A decomino in the magnetic field B = 1.5

· ■ · ·
■ ■ ■ ■
■ ■ ■ ■
■ · · ·

These unit squares have the origin at the picture's lower left corner. Bound the lowest eigenvalue λ₁ of the continuum (−i∇ − A)², with curl A = B and hard walls.

Bounds, including that on |A|, are rounded outwards (lower ones down, upper ones up). Percentages come from the printed bounds.

The flux is 1.5×10/2π = 2.39 quanta. Take A = B(−0.5y + 0.9, 0.5x − 0.9).

hull corner | A/B | squared
(4, 1) | (0.4, 1.1) | 1.37
(4, 3) | (−0.6, 1.1) | 1.57
(2, 4) | (−1.1, 0.1) | 1.22
(1, 4) | (−1.1, −0.4) | 1.37
(0, 3) | (−0.6, −0.9) | 1.17
(0, 0) | (0.9, −0.9) | 1.62
(1, 0) | (0.9, −0.4) | 0.97

So |A| ≤ 1.28B, and by the triangle inequality no √λₙ moves faster than 1.28 per unit of B. If the bound so carried for level n exceeds Ritz value n − 1, Lehmann–Goerisch restores tight lower bounds below n. Each step thus spends at least one level. At B = 0, where Lehmann–Goerisch starts the chain from Liu's bound on a higher level, 2.8570 ≤ λ₁ ≤ 2.8573. Each row carries one bound to the next field, checks it against the Ritz value below it, and encloses λ₁ there.

at the old B | new B | carried bound | Ritz | λ₁
λ₁₇ ≥ 29.11 | 0.23 | (√29.11 − 0.2944)² ≥ 26.01 | λ₁₆ ≤ 25.86 | 2.862 to 2.864
λ₁₆ ≥ 25.59 | 0.26 | (√25.59 − 0.0384)² ≥ 25.20 | λ₁₅ ≤ 25.05 | 2.864 to 2.865
λ₁₅ ≥ 24.79 | 0.29 | (√24.79 − 0.0384)² ≥ 24.40 | λ₁₄ ≤ 24.22 | 2.866 to 2.867
λ₁₄ ≥ 24.01 | 0.31 | (√24.01 − 0.0256)² ≥ 23.75 | λ₁₃ ≤ 23.51 | 2.867 to 2.868
λ₁₃ ≥ 23.31 | 0.41 | (√23.31 − 0.128)² ≥ 22.09 | λ₁₂ ≤ 21.90 | 2.875 to 2.876
λ₁₂ ≥ 21.73 | 0.55 | (√21.73 − 0.1792)² ≥ 20.09 | λ₁₁ ≤ 20.00 | 2.890 to 2.891
λ₁₁ ≥ 19.97 | 0.77 | (√19.97 − 0.2816)² ≥ 17.53 | λ₁₀ ≤ 17.42 | 2.922 to 2.923
λ₁₀ ≥ 17.35 | 0.85 | (√17.35 − 0.1024)² ≥ 16.50 | λ₉ ≤ 16.35 | 2.936 to 2.937
λ₉ ≥ 16.31 | 0.92 | (√16.31 − 0.0896)² ≥ 15.59 | λ₈ ≤ 15.50 | 2.949 to 2.951
λ₈ ≥ 15.44 | 1.17 | (√15.44 − 0.32)² ≥ 13.02 | λ₇ ≤ 12.91 | 3.006 to 3.008
λ₇ ≥ 12.82 | 1.24 | (√12.82 − 0.0896)² ≥ 12.18 | λ₆ ≤ 12.08 | 3.025 to 3.026
λ₆ ≥ 12.02 | 1.34 | (√12.02 − 0.128)² ≥ 11.14 | λ₅ ≤ 11.07 | 3.053 to 3.054
λ₅ ≥ 10.97 | 1.5 | (√10.97 − 0.2048)² ≥ 9.655 | λ₄ ≤ 9.408 | 3.10221 to 3.10256

After 13 steps with 1331 quintic functions (4.3 s), 3.10221 ≤ λ₁ ≤ 3.10256, a width of 0.14% of the magnetic shift, which is about 3.10256 − 2.8570 = 0.24556. Also 4.744 ≤ λ₂ ≤ 4.745 and 7.222 ≤ λ₃ ≤ 7.225. The Landau bound λ₁ ≥ B reaches 48% of λ₁, and the diamagnetic bound, which is the field-free 2.8570, reaches 92%. Uncertified, the field-free state has the position covariance C ≈ [0.506, −0.006; −0.006, 0.157], so its shift B² det C/tr C ≈ 0.269 in the best linear gauge is 1.10 times the true one.